The order of the low levels of He₆¹⁰⁺ (centred pentagon, R = 1.25 bohr)

Two electrons move in the continuum around fixed nuclei: He(2), He(3), He(4), He(5) and He(6) go round a regular pentagon, at a distance R from He(1) at its centre, where R = 1.25. In atomic units Ĥ = h₁ + h₂ + 1/r₁₂, with h = −∇²/2 − 2/r_He(1) − 2/r_He(2) − 2/r_He(3) − 2/r_He(4) − 2/r_He(5) − 2/r_He(6). Energies omit the nuclear repulsion, 5·4/1.25 + 5·4/1.4695 + 5·4/2.3776 ≈ 38.022. The point group is D5h, with He(1) at (0, 0, 0) and He(2) at (1.25, 0, 0) and the others placed by symmetry. Levels are numbered 1¹A₁′, 2¹A₁′, … in each sector. How much of their order can be proved?

Bounds are rounded outwards (lower ones down, upper ones up). Gaps come from the printed numbers.

The states of h below −3.54 are counted by the eigenvalues above 1 of its Birman–Schwinger kernel. Expanding that in 1710 Sturmians, with a bound on the rest, shows that eigenvalue number 24 is at most 0.978, so there are only 23: 4×a₁′ + 3×e₁′ + 3×e₂′ + 3×a₂″ + e₁″ + e₂″. Gaussian orbitals |i⟩ approximate those, and e₁″ + e₁′ + a₁′ + e₂′ more allow for correlation. Bounds on their residuals prove h ≥ Σ eᵢ|i⟩⟨i| − 3.54(1 − P), where P projects on all 30. These are the main ones used below, with their radius about the centre of charge, their mean inverse distance from each kind of centre (which shows where they sit) and their e:

orbital | √⟨r²⟩ | ⟨1/r_He(1)⟩ | ⟨1/r_He(2)⟩ | e
1a₁′ | 0.813 | 2.00 | 0.83 | −10.073
1e₁′ | 1.23 | 0.95 | 0.91 | −8.291
2a₁′ | 1.30 | 1.48 | 0.86 | −7.226
1e₂′ | 1.39 | 0.79 | 0.95 | −7.034
1a₂″ | 1.2 | 1.03 | 0.68 | −6.534
1e₁″ | 1.6 | 0.74 | 0.63 | −5.173
3a₁′ | 1.6 | 0.77 | 0.58 | −4.973

Without repulsion a configuration has its bare energy, the sum of its e. A state with an electron outside P is only known to lie above −10.073 − 3.54 = −13.613, a ceiling on every bound from these orbitals. Bazley's projection restores part of the repulsion: by Cauchy–Schwarz, 1/r₁₂ is at least the operator that is (Q r₁₂ Q)⁻¹ on a set Q of configurations and 0 elsewhere, so that replacement lowers every level. Here Q holds all 900 products, and the true Ĥ in the same space gives upper bounds (44 s). Each gap is relative to the level's distance below the one-electron ion at −10.072.

level | leading configuration (uncertified) | its bare energy | lower | upper | gap
1¹A₁′ | (1a₁′)² 97% | −10.073 − 10.073 = −20.146 | −19.041 | −18.973 | 0.76%
1³E₁′ | 1a₁′ 1e₁′ 99% | −10.073 − 8.291 = −18.364 | −17.661 | −17.645 | 0.21%
1¹E₁′ | 1a₁′ 1e₁′ 98% | −10.073 − 8.291 = −18.364 | −17.420 | −17.360 | 0.82%
1³A₁′ | 1a₁′ 2a₁′ over 99% | −10.073 − 7.226 = −17.299 | −16.571 | −16.535 | 0.56%
1¹E₂′ | 1a₁′ 1e₂′ 85% | −10.073 − 7.034 = −17.107 | −16.414 | −16.383 | 0.49%
1³E₂′ | 1a₁′ 1e₂′ over 99% | −10.073 − 7.034 = −17.107 | −16.413 | −16.383 | 0.48%
2¹A₁′ | 1a₁′ 2a₁′ 85% | −10.073 − 7.226 = −17.299 | −16.347 | −16.216 | 2.1%
1³A₂′ | (1e₁′)² over 99% | −8.291 − 8.291 = −16.582 | −15.929 | −15.913 | 0.27%
1³A₂″ | 1a₁′ 1a₂″ 99% | −10.073 − 6.534 = −16.607 | −15.862 | −15.831 | 0.54%
2¹E₂′ | (1e₁′)² 84% | −8.291 − 8.291 = −16.582 | −15.787 | −15.722 | 1.2%
1¹A₂″ | 1a₁′ 1a₂″ 97% | −10.073 − 6.534 = −16.607 | −15.727 | −15.650 | 1.4%
3¹A₁′ | (1e₁′)² 86% | −8.291 − 8.291 = −16.582 | −15.707 | −15.623 | 1.5%
2³E₁′ | 1e₁′ 2a₁′ 93% | −8.291 − 7.226 = −15.517 | −14.905 | −14.877 | 0.58%
2¹E₁′ | 1e₁′ 2a₁′ 63% | −8.291 − 7.226 = −15.517 | −14.857 | −14.832 | 0.53%
2³E₂′ | 1e₁′ 1e₂′ 98% | −8.291 − 7.034 = −15.325 | −14.814 | −14.800 | 0.30%
3³E₁′ | 1e₁′ 1e₂′ 93% | −8.291 − 7.034 = −15.325 | −14.676 | −14.647 | 0.63%
1¹E₁″ | 1a₁′ 1e₁″ 90% | −10.073 − 5.173 = −15.246 | −14.608 | −14.582 | 0.58%
1³E₁″ | 1a₁′ 1e₁″ 98% | −10.073 − 5.173 = −15.246 | −14.605 | −14.579 | 0.58%
3¹E₂′ | 1e₁′ 1e₂′ 67% | −8.291 − 7.034 = −15.325 | −14.502 | −14.445 | 1.3%
3¹E₁′ | 1e₁′ 1e₂′ 57% | −8.291 − 7.034 = −15.325 | −14.451 | −14.343 | 2.5%
2³A₁′ | 1a₁′ 3a₁′ 99% | −10.073 − 4.973 = −15.046 | −14.433 | −14.392 | 0.95%
4¹A₁′ | 1a₁′ 3a₁′ 97% | −10.073 − 4.973 = −15.046 | −14.409 | −14.354 | 1.3%

The same calculation puts every other level at −14.273 or above, so exactly 5·1 + 7·2 + 4·3 + 6·6 = 67 states lie lower, counting each level's spin and spatial degeneracy. The proved order is 1¹A₁′ < 1³E₁′ < 1¹E₁′ < 1³A₁′ < {1¹E₂′, 1³E₂′} < 2¹A₁′ < 1³A₂′ < 1³A₂″ < {2¹E₂′, 1¹A₂″, 3¹A₁′} < 2³E₁′ < 2¹E₁′ < 2³E₂′ < 3³E₁′ < {1¹E₁″, 1³E₁″} < {3¹E₂′, 3¹E₁′, 2³A₁′, 4¹A₁′}, with chains of overlapping enclosures in braces. Within braces, 2¹E₂′ lies below 3¹A₁′; 3¹E₂′ lies below 2³A₁′ and 4¹A₁′. Repulsion puts 1³E₂′ below 2¹A₁′, although 1a₁′ 1e₂′ starts 0.192 above 1a₁′ 2a₁′.

Separate Temple–Lehmann bounds with correlated Gaussians narrow 1¹A₁′ to [−18.980662, −18.979937], 1³E₁′ to [−17.64870, −17.64686] and 1¹E₁′ to [−17.37097, −17.36778].

Where one configuration makes up at least half of both a triplet and a singlet of the same symmetry, the best of these enclosures test Hund's rule. The means are those of the pure configuration in each spin:

configuration | levels | ⟨r₁₂⟩ | ⟨1/r₁₂⟩ | singlet − triplet | lower level
1a₁′ 1e₁′ | 1³E₁′, 1¹E₁′ | 1.55, 1.19 | 0.735, 1.06 | [0.27589, 0.28092] | triplet
1a₁′ 2a₁′ | 1³A₁′, 2¹A₁′ | 1.46, 1.34 | 0.773, 1.17 | [0.188, 0.355] | triplet
1a₁′ 1e₂′ | 1³E₂′, 1¹E₂′ | 1.53, 1.50 | 0.734, 0.848 | [−0.031, 0.030] | undecided
1a₁′ 1a₂″ | 1³A₂″, 1¹A₂″ | 1.45, 1.26 | 0.797, 1.02 | [0.104, 0.212] | triplet
1e₁′ 2a₁′ | 2³E₁′, 2¹E₁′ | 1.86, 1.41 | 0.655, 0.931 | [0.020, 0.073] | triplet
1e₁′ 1e₂′ | 2³E₂′, 3¹E₂′ | 2.09, 1.33 | 0.531, 1.04 | [0.298, 0.369] | triplet
1e₁′ 1e₂′ | 3³E₁′, 3¹E₁′ | 1.75, 1.68 | 0.669, 0.898 | [0.196, 0.333] | triplet
1a₁′ 1e₁″ | 1³E₁″, 1¹E₁″ | 1.67, 1.66 | 0.686, 0.738 | [−0.029, 0.023] | undecided
1a₁′ 3a₁′ | 2³A₁′, 4¹A₁′ | 1.72, 1.71 | 0.664, 0.721 | [−0.017, 0.079] | undecided